Symmetry sectors of the spin-1/2 XXZ model on a graph of five sites and seven bonds

The bonds ⟨ij⟩ are 1–2, 1–3, 2–3, 2–4, 2–5, 3–4, 3–5. H = Σ J [SᵢˣSⱼˣ + SᵢʸSⱼʸ + Δ SᵢᶻSⱼᶻ], in the sector whose total Sᶻ is N below its maximum. Enclose the lowest eigenvalue E₀, and find its symmetry, for
  (a) N = 2; J = 4; Δ = 1/2
  (b) N = 2; J = 4; Δ = 2

Bounds are rounded outwards (lower ones down, upper ones up).

(a) Split the 10 states by their signs under the site swap (1 4)(2 3) and the site swap (1 4). In a sector, the amplitudes of a few configurations fix the rest, and each row below gives Hψ at one of them.

Sector (+ +), on ↓↓↑↑↑, ↓↑↑↓↑, ↓↑↑↑↓, ↑↓↓↑↑, ↑↓↑↑↓: [[3/2, 2, 2, 2, 0], [8, −1/2, 0, 0, 0], [4, 0, −1/2, 0, 4], [8, 0, 0, −5/2, 4], [0, 0, 4, 2, 3/2]]. Its characteristic polynomial is x⁵ + (1/2)x⁴ − (139/2)x³ − (191/4)x² + (9797/16)x + 26285/32 = (x − 7/2)(x + 5/2)(x³ + (3/2)x² − (237/4)x − 751/8). At x = −7.65 − u, x³ + (3/2)x² − (237/4)x − 751/8 is −(u³ + 21.45u² + 93.3675u + 0.525…), which has no zero for u ≥ 0, and at x = −7.64 it has the other sign, about 0.41. The factor x + 5/2 vanishes at −5/2 = −2.5 and x − 7/2 vanishes at 7/2 = 3.5. So the lowest root lies between −7.65 and −7.64.

Sector (+ −), on ↓↓↑↑↑: one level, −5/2.

Sector (− +), on ↓↓↑↑↑, ↑↓↑↑↓: [[−5/2, 0], [0, −5/2]]. Each diagonal entry, less the sizes of the rest of its row, gives the start of a Gershgorin disc: −5/2, −5/2. So no level is below −5/2.

Sector (− −), on ↓↓↑↑↑, ↓↑↑↑↓: [[3/2, 2], [4, −1/2]]. Gershgorin's discs start at −1/2, −9/2. So no level is below −9/2.

So −7.65 ≤ E₀ ≤ −7.64, in sector (+ +). Every level of the other sectors is at least 3.14 higher.

(b) Split the 10 states by their signs under the site swap (1 4)(2 3) and the site swap (1 4).

Sector (+ +), on ↓↓↑↑↑, ↓↑↑↓↑, ↓↑↑↑↓, ↑↓↓↑↑, ↑↓↑↑↓: [[0, 2, 2, 2, 0], [8, −2, 0, 0, 0], [4, 0, −2, 0, 4], [8, 0, 0, −10, 4], [0, 0, 4, 2, 0]]. Its polynomial is x⁵ + 14x⁴ − 20x³ − 536x² − 448x + 2944 = (x − 2)(x + 4)(x³ + 12x² − 36x − 368). At x = −12.53 − u, x³ + 12x² − 36x − 368 is −(u³ + 25.59u² + 134.2827u + 0.130…), and at x = −12.52 it is about 1.21. The factor x + 4 vanishes at −4 and x − 2 vanishes at 2. So the lowest root lies between −12.53 and −12.52.

Sector (+ −), on ↓↓↑↑↑: one level, −4.

Sector (− +), on ↓↓↑↑↑, ↑↓↑↑↓: [[−4, 0], [0, −4]]. Gershgorin's discs start at −4, −4. So no level is below −4.

Sector (− −), on ↓↓↑↑↑, ↓↑↑↑↓: [[0, 2], [4, −2]]. Gershgorin's discs start at −2, −6. So no level is below −6.

So −12.53 ≤ E₀ ≤ −12.52, in sector (+ +). Every level of the other sectors is at least 6.52 higher.